Quantum Max Cut on a graph with 9 vertices and 11 edges

On 9 qubits, hᵢⱼ = (1 − SWAPᵢⱼ)/2 projects on a singlet. Bound the top eigenvalue λ of Σ hᵢⱼ over the 11 edges 1–2, 1–8, 2–3, 2–4, 3–4, 4–5, 5–6, 6–7, 6–9, 7–8, 8–9.

Bounds are rounded outwards (lower ones down, upper ones up). Percentages come from the printed bounds, and the share of λ that the matching achieves is rounded down.

Any state's score bounds λ from below. A maximum cut, {1,3,5,7,9} | {2,4,6,8}, misses 2–4, and scores 10/2 as a product state. Singlets on the matching 2–3, 4–5, 6–9, 7–8 leave 1/4 on the other edges, and score 4 + 7/4 = 5.75.

From above, a star of d edges has Σh ≤ (d+1)/2, so the positive parts of 2⟨h⟩ − 1 form a fractional matching. Its dual, yᵢ + yⱼ ≥ 1 with y = 1 on {2,4,6,8} (0 elsewhere), gives λ ≤ (11 + 4)/2 = 7.5.

Squares of Hermitian operators are nonnegative, and expand by h² = h and {hᵢⱼ, hᵢₖ} = (hᵢⱼ + hᵢₖ − hⱼₖ)/2. Images are under the 4 symmetries generated by (7 9) and (1 5)(2 4)(6 8).
  (7 − 5h₁₂ − 4h₂₃ − 2h₂₄)² = 49 − 30h₁₂ − 26h₂₃ − 15h₂₄ − 10h₁₃ − 5h₁₄ − 4h₃₄, weight 1, 2 images
  (2 − (h₁₈ + h₇₈ + h₈₉))² = 4 − 2(h₁₈ + h₇₈ + h₈₉) − 0.5(h₁₇ + h₁₉ + h₇₉), weight 15, 2 images
The weighted sum is ≥ 0, with constant 2×49 + 2×15×4 = 218. Dropping non-edges, each coefficient of −h should reach 30:
  1–2, 4–5: 30
  1–8, 5–6: 15×2 = 30
  2–3, 3–4: 26 + 4 = 30
  2–4: 2×15 = 30
  6–7, 6–9, 7–8, 8–9: 15×2 = 30
So λ ≤ 218/30 < 7.2667.

Diagonalization certifies 6.85763 ≤ λ ≤ 6.85764. Measured from the lower end, the stars are 9.4% off and these squares 6.0%. At level k of a hierarchy, a semidefinite program finds the best sum of squares of degree-k polynomials in Paulis or swaps:
  Pauli level 1 (17 moments): λ ≤ 9.6271, 40% off
  swap level 1 (152 moments): λ ≤ 6.9669, 1.6% off
  Pauli level 2 (152 moments, 0.1 s): λ ≤ 6.8757, 0.26% off
  swap level 1 plus products of two edges (314 moments, 0.2 s): λ ≤ 6.85764, <0.001% off

Uncertified ⟨h⟩ at swap level 1 (in brackets, the top eigenstate), for one edge of each symmetry class: 0.82 (0.82) on 1–2, 0.56 (0.51) on 1–8, 0.57 (0.59) on 2–3, 0.30 (0.21) on 2–4, 0.69 (0.70) on 6–7.

Total spin 9/2 scores 0. For each lower total spin S, the top eigenvalue, and its bound from swap level 1 with ⟨hS²⟩ = S(S+1)⟨h⟩ imposed:
  S = 7/2, irrep [8,1], dimension 9 − 1 = 8: x/2 ≈ 2.417, where x³ − 9x² + 22x − 9 = 0; bound 2.475
  S = 5/2, irrep [7,2], dimension 36 − 9 = 27: 4.535; bound 4.733
  S = 3/2, irrep [6,3], dimension 84 − 36 = 48: 6.091; bound 6.289
  S = 1/2, irrep [5,4], dimension 126 − 84 = 42: 6.858; bound 6.958
Only S = 1/2 has a bound reaching λ.

By the printed squares alone, the matching achieves 5.75/7.2667 ≥ 79.1% of λ.